Rearrangement and entropy for a lopsided well

(a) A particle on the line has H = −d²/dx² + v (ħ²/2m = 1), with v = |x|³ for x < 0 and v = 27x³/8 for x > 0. Enclose its lowest energy E₀.
(b) As in (a), with v = 216x³ in place of 27x³/8.

Bounds are rounded outwards (lower ones down, upper ones up), and Γ(4/3) is rounded up. Gaps and percentages come from the rounded numbers as printed.

(a) The set v < s³ has the length s + 2s/3 = 5s/3, as it has for V = 216|x|³/125. Symmetric decreasing rearrangement of ψ raises neither the kinetic nor the potential energy when v is replaced by V, so V's ground level is below E₀. V's ground state is even, so work on x > 0. For real W(x), integrating ‖ψ′ + Wψ‖² by parts gives −d²/dx² + V = A†A + U, with A = d/dx + W and U = V + W′ − W² (W(0) = 0 leaves no boundary term). As A†A ≥ 0, E₀ ≥ inf U, and a number lies under U if the difference can be written with no negative term. With W = ax, U = 216x³/125 − a²x² + a, and inf U is largest near a = 1.27. For W = 4x/3,
  W′ = 4/3 and W² = 16x²/9
  U = 216x³/125 − 16x²/9 + 4/3
  U − 31/30 = 216x³/125 − 16x²/9 + 3/10 = (216/125)x(x − 2/3)² + (592/1125)(x − 27/37)² + 183/9250 ≥ 0
so E₀ ≥ 31/30 > 1.033.

The logarithmic Sobolev inequality and Gibbs's principle give βE₀ ≥ 1 + ln(√(πβ)/Z), where Z = ∫e^(−βv). Here Z = (5/3)Γ(4/3)/β^(1/3), with Γ(4/3) ≤ 0.893. At β = 2/3, the entropy bound is E₀ ≥ [1 + (5/6)ln(2/3) + ln((3/5)√π/0.893)]/(2/3) > 1.255.

Join exp(−x²/(2α²)) on the left to exp(−x²/(2δ²)) on the right. The joined Gaussian has the energy 1/(2αδ) + (α⁴ + 27δ⁴/8)/(√π·(α + δ)), and α = 1 and δ = 2/3 give E₀ ≤ 3/4 + 1/√π < 1.315.

So 1.255 ≤ E₀ ≤ 1.315, a gap of 4.7% of the zero-point energy. Numerically (uncertified) E₀ ≈ 1.2817. On the same scale the lower bounds 1.033 and 1.255 miss it by 19% and 2.1%, and the upper by 2.6%.

(b) The set v < s³ has the length s + s/6 = 7s/6, as it has for V = 1728|x|³/343. With W = ax, U = 1728x³/343 − a²x² + a, and inf U is largest near a = 1.95. For W = 2x,
  W′ = 2 and W² = 4x²
  U = 1728x³/343 − 4x² + 2
  U − 8/5 = 1728x³/343 − 4x² + 2/5 = (1728/343)x(x − 7/12)² + (92/49)(x − 21/46)² + 1/115 ≥ 0
so E₀ ≥ 8/5 = 1.6.

Here Z = (7/6)Γ(4/3)/β^(1/3), with Γ(4/3) ≤ 0.893. At β = 5/12, the entropy bound is E₀ ≥ [1 + (5/6)ln(5/12) + ln((6/7)√π/0.893)]/(5/12) > 1.92.

The joined Gaussian has the energy 1/(2αδ) + (α⁴ + 216δ⁴)/(√π·(α + δ)), and α = 1 and δ = 1/4 give E₀ ≤ 2 + 59/(40√π) < 2.84.

So 1.92 ≤ E₀ ≤ 2.84, a gap of 42% of the zero-point energy. Numerically (uncertified) E₀ ≈ 2.170. On the same scale the lower bounds 1.60 and 1.92 miss it by 26% and 12%, and the upper by 31%.